A one-dimensional cluster A₃B with contact forces

The real line holds three bosons A of mass 3 and one particle B of mass 2. H = Σpᵢ²/2mᵢ + Σgᵢⱼδ(xᵢ − xⱼ) over six pairs (ħ = 1), where g(AA) = −4 and g(AB) = −1. Is A₃B stable, and where is the bottom E of its spectrum?

Decimal bounds, including those on the margin of stability, are rounded outwards (lower ones down, upper ones up). Percentages come from the printed bounds.

A pair of reduced mass μ has the cusp exp(−κ|x|), with κ = −μg: κ(AA) = 4 × 3/2 = 6 and κ(AB) = 1 × 6/5 = 6/5. So A₂ is bound at −½ × 6 × 4 = −12 and AB is bound at −½ × 6/5 × 1 = −3/5.

Hall–Post: the internal kinetic energy is the sum of the pairs' relative ones with weights (mᵢ + mⱼ)/11, and each weight divides that pair's energy. That gives E ≥ −3 × 12/(6/11) − 3 × (3/5)/(5/11) = −1749/25 = −69.9600.

Barta: E is at least the least Hψ/ψ of any positive ψ. The product ψ of the six cusps cancels every δ, and decays in each gap at the rate a = Σκ of the pairs spanning it. With vᵢ = −∂ᵢ ln ψ/mᵢ, the two orderings up to reflection have
ordering | a | v | Hψ/ψ = −Σ½mv² | probability
AAAB | 66/5, 72/5, 18/5 | −22/5, −2/5, 18/5, 9/5 | −726/25 − 6/25 − 486/25 − 81/25 = −1299/25 | 11/14
AABA | 66/5, 72/5, 66/5 | −22/5, −2/5, 3/5, 22/5 | −726/25 − 6/25 − 9/25 − 726/25 = −1467/25 | 3/14
The least value, in AABA, proves E ≥ −1467/25 = −58.6800. The probabilities go as 1/Πa, and averaging gives E ≤ −267/5 = −53.4000.

The v need not be a gradient. Squaring ∂ᵢ + mᵢvᵢ proves E ≥ −max Σ½mv² whenever the separation speeds of two neighbours, before and after their exchange, add up to at least −2g: 8 for AA and 2 for AB. The optimum rounds to this, with v reversed and negated in mirror images.
ordering | v | Σ½mv²
AAAB | −4.47, −0.47, 3.53, 2.13 | 53.53095
AABA | −4.29, −0.29, 0.71, 4.11 | 53.57455
In AAAB, for instance, AA has 2 × 4 = 8 and AB has −1.4 + 3.4 = 2 with AABA. Hence E ≥ −53.57455.

For an upper bound, let the rate in a gap depend freely on the two groups that it separates: a = 13.2 for A–A₂B, 4.1 for B–A₃ and 14.6 for A₂–AB.
ordering | probability | v | Σ½mv² | contacts Σga
AAAB | 0.7630 | −4.4, −7/15, 3.5, 2.05 | 51.94 | −52.8 − 58.4 − 4.1 = −115.3
AABA | 0.2370 | −4.4, −7/15, 0.7, 4.4 | 58.90 | −52.8 − 14.6 − 13.2 = −80.6
The unrounded entries give E ≤ −53.4844, and sums of 3, 8 and 24 such functions, with identical particles told apart and then symmetrized, give −53.4943, −53.5074 and −53.5092 (0.95 s).

Against E ≤ −53.5092, relative gaps are 31% for Hall–Post, 9.7% for Barta and 0.062% for the unrounded v, whose bound is −53.5422 (8 ms). Uncertified, the optimum's multipliers (and the trial state) give probability 0.743 (0.753) to AAAB and 0.257 (0.247) to AABA, while ⟨δ⟩ is 8.10 (8.10) for AA and 3.29 (3.27) for AB.

The same bound on the fragments gives thresholds of −48 for B + A₃, at least −14.4454 for A + A₂B and −63/5 for A₂ + AB. So A₃B is stable, by at least 5.5092 and at most 5.5422, against B + A₃.